Cutting the dianion of bisanthene into fragments: lower bounds in the Hubbard model

The neutral parent is C₂₈H₁₄, with the SMILES c1cc2cc3cccc4c5cccc6cc7cccc8c(c1)c2c(c34)c(c78)c65. Its 28 carbons, numbered in that order, have one π orbital each, and the 35 bonds are 1–2–…–22, 23–24–25, 26–27, 1–22, 3–23, 5–25, 9–25, 10–28, 14–28, 16–27, 20–27, 21–23, 24–26 and 26–28. The Hamiltonian is H = −t Σ hᵢⱼ + U Σ nᵢ↑nᵢ↓, where hᵢⱼ = Σσ (c†ᵢσ cⱼσ + h.c.) hops along a bond. Here t = 1 and U = 2, so energies are in units of t.

We bound E₀, the lowest energy of this finite lattice model with 30 π electrons, using interacting pieces of at most six atoms.

Bounds are rounded outwards (lower ones down, upper ones up, after a tiny safety margin that can shift even round values), unless marked “about”. Gaps and percentages come from the printed numbers.

From above, the best determinant found gives −23.597 and a matrix-product state of bond dimension 300 gives E₀ ≤ −25.015, with a hopping energy of −37.9. For a lower bound, put xᵢ = nᵢ − 1 and qᵢ = xᵢ²/2. Since Σxᵢ = 2, the on-site terms equal 2Σqᵢ + 2, and any multiple μ(Σxᵢ − 2) can be subtracted. If H is cut into pieces, E₀ is at least the sum of their lowest eigenvalues, each taken over all electron numbers N and spins S (Anderson's bound).

Start with the bonds. Each term is shared equally among those of the 35 pieces that contain it. Here μ = 2.4, which leaves a constant of 6.8. Like pieces share a row.

piece | how many | N, S | energy ≥
−h₁₂ + q₁ + q₂ − 1.2(x₁ + x₂) | 8 | 3, 1/2 | −1.701
−h₂₃ + q₂ + (2/3)q₃ − 1.2x₂ − 0.8x₃ | 12 | 2, 0 | −1.653
−h₃,₂₃ + (2/3)(q₃ + q₂₃) − 0.8(x₃ + x₂₃) | 15 | 2, 0 | −1.695

So E₀ ≥ 6.8 − 8×1.701 − 12×1.653 − 15×1.695 = −52.069. The pieces' ground states disagree: ⟨q₂⟩ is 0.206 in {2, 3} but 0.250 in {1, 2} (the symmetry-averaged trial state has 0.188). Moving a little of a term to the piece where it contributes the higher energy raises the sum.

The next table tunes the shares, then adds a free-electron piece that spans the whole graph (its minimum is −Σ|one-electron levels|), and then lets overlapping pieces trade terms Sᵢ·Sⱼ, xᵢxⱼ and longer hops that cancel in the sum. Each entry has its own tuned μ.

pieces | how many | atoms in each | equal | tuned | free piece | trades | gap/hopping energy | seconds
bonds | 35 | 2 | −51.42 | −51.12 | −33.21 | −33.21 | 22% | 1.5
stars (an atom and its neighbours) | 28 | 3–4 | −31.70 | −29.48 | −29.03 | −28.49 | 9.2% | 3.4
connected triples | 56 | 3 | −36.34 | −35.21 | −30.65 | −30.04 | 13% | 4.5
hexagons | 8 | 6 | −30.94 | −30.87 | −28.57 | −28.22 | 8.5% | 13
connected sets of four | 106 | 4 | −36.60 | −29.08 | −28.69 | −27.88 | 7.6% | 32
bonds with all their neighbours | 35 | 4–6 | −31.85 | −28.69 | −28.32 | −26.86 | 4.9% | 53

For the bonds with all their neighbours, the three steps remove 46%, 5% and 21% of the equal shares' gap. The connected sets of four end above the hexagons, although the latter have up to six atoms. Without the free piece, the tuned bonds do worse than simply dropping U, which gives about −39.72.

Here is a whole certificate on the bonds with all their neighbours, with the shares from the column “tuned” rounded. Here μ = 0.45, which leaves a constant of 2.9. Eight pieces are left with no terms. Copies are images under the symmetries of H. A piece's slack is its mean in the symmetry-averaged trial state less its bound.

piece | copies | N, S | energy ≥ | slack
−0.2h₁₂ − 0.8h₂₃ − 0.7h₃₄ − 0.55h₃,₂₃ + 1.1q₂ + 1.55q₃ + 0.6q₄ + 0.15q₂₃ − 0.1x₁ − 0.25x₂ − 0.35x₃ − 0.125x₄ − 0.05x₂₃ | 4 | 6, 0 | −2.016 | 0.204
−0.1h₁₂ − 0.05h₁,₂₂ + 0.15(q₁ + q₂) + 0.05q₂₂ | 4 | 3, 1/2 | −0.158 | 0.033
−0.7h₁₂ − 0.95h₁,₂₂ − 0.3h₂₁,₂₂ + 1.85q₁ + 0.7q₂ + 0.1q₂₁ + 1.55q₂₂ − 0.35x₁ − 0.2x₂ − 0.15x₂₁ − 0.4x₂₂ | 4 | 5, 1/2 | −1.883 | 0.168
−0.2h₂₃ − 0.25h₃₄ − 0.15h₃,₂₃ − 0.05h₄₅ + 0.05q₂ + 0.45q₃ + 0.4q₄ − 0.1(x₃ + x₄) | 4 | 5, 1/2 | −0.600 | 0.067
−0.2h₃,₂₃ − 0.45h₂₀,₂₁ − 0.65h₂₁,₂₂ − 0.85h₂₁,₂₃ − 0.3h₂₃,₂₄ − 0.05q₂₀ + 1.75q₂₁ + 0.35q₂₂ + 1.25q₂₃ + 0.05q₂₄ − 0.25x₂₁ − 0.05x₂₂ − 0.3x₂₃ | 4 | 7, 1/2 | −2.159 | 0.314
−0.1(h₃,₂₃ + h₂₁,₂₃) − 0.3h₂₃,₂₄ − 0.25h₂₄,₂₅ − 0.2h₂₄,₂₆ + 0.5q₂₃ + 0.7q₂₄ + 0.05q₂₅ − 0.1x₂₃ − 0.15x₂₄ | 4 | tie, 5 to 7 electrons | −0.840 | 0.134
−0.05(h₈₉ + h₉,₂₅ + h₁₀,₁₁ + h₁₀,₂₈) − 0.1h₉,₁₀ + 0.05(q₈ + q₁₁) + 0.2(q₉ + q₁₀) − 0.05(x₉ + x₁₀) | 2 | 6, 0 | −0.251 | 0.048
−0.15(h₂₃,₂₄ + h₂₄,₂₅ + h₂₆,₂₇ + h₂₆,₂₈) − 0.2h₂₄,₂₆ + 0.05(q₂₃ + q₂₅ + q₂₇ + q₂₈) + 0.5(q₂₄ + q₂₆) − 0.15(x₂₄ + x₂₆) | 1 | 6, 0 | −0.709 | 0.143

So E₀ ≥ 2.9 − 4×2.016 − 4×0.158 − 4×1.883 − 4×0.600 − 4×2.159 − 4×0.840 − 2×0.251 − 0.709 = −28.935. The slacks of all copies add up to 3.919, which is this certificate's gap up to rounding, and 32% of that lies in the piece on {3, 20, 21, 22, 23, 24} and its images. The best entry in the table of all the cuts gives −26.86 ≤ E₀ ≤ −25.015.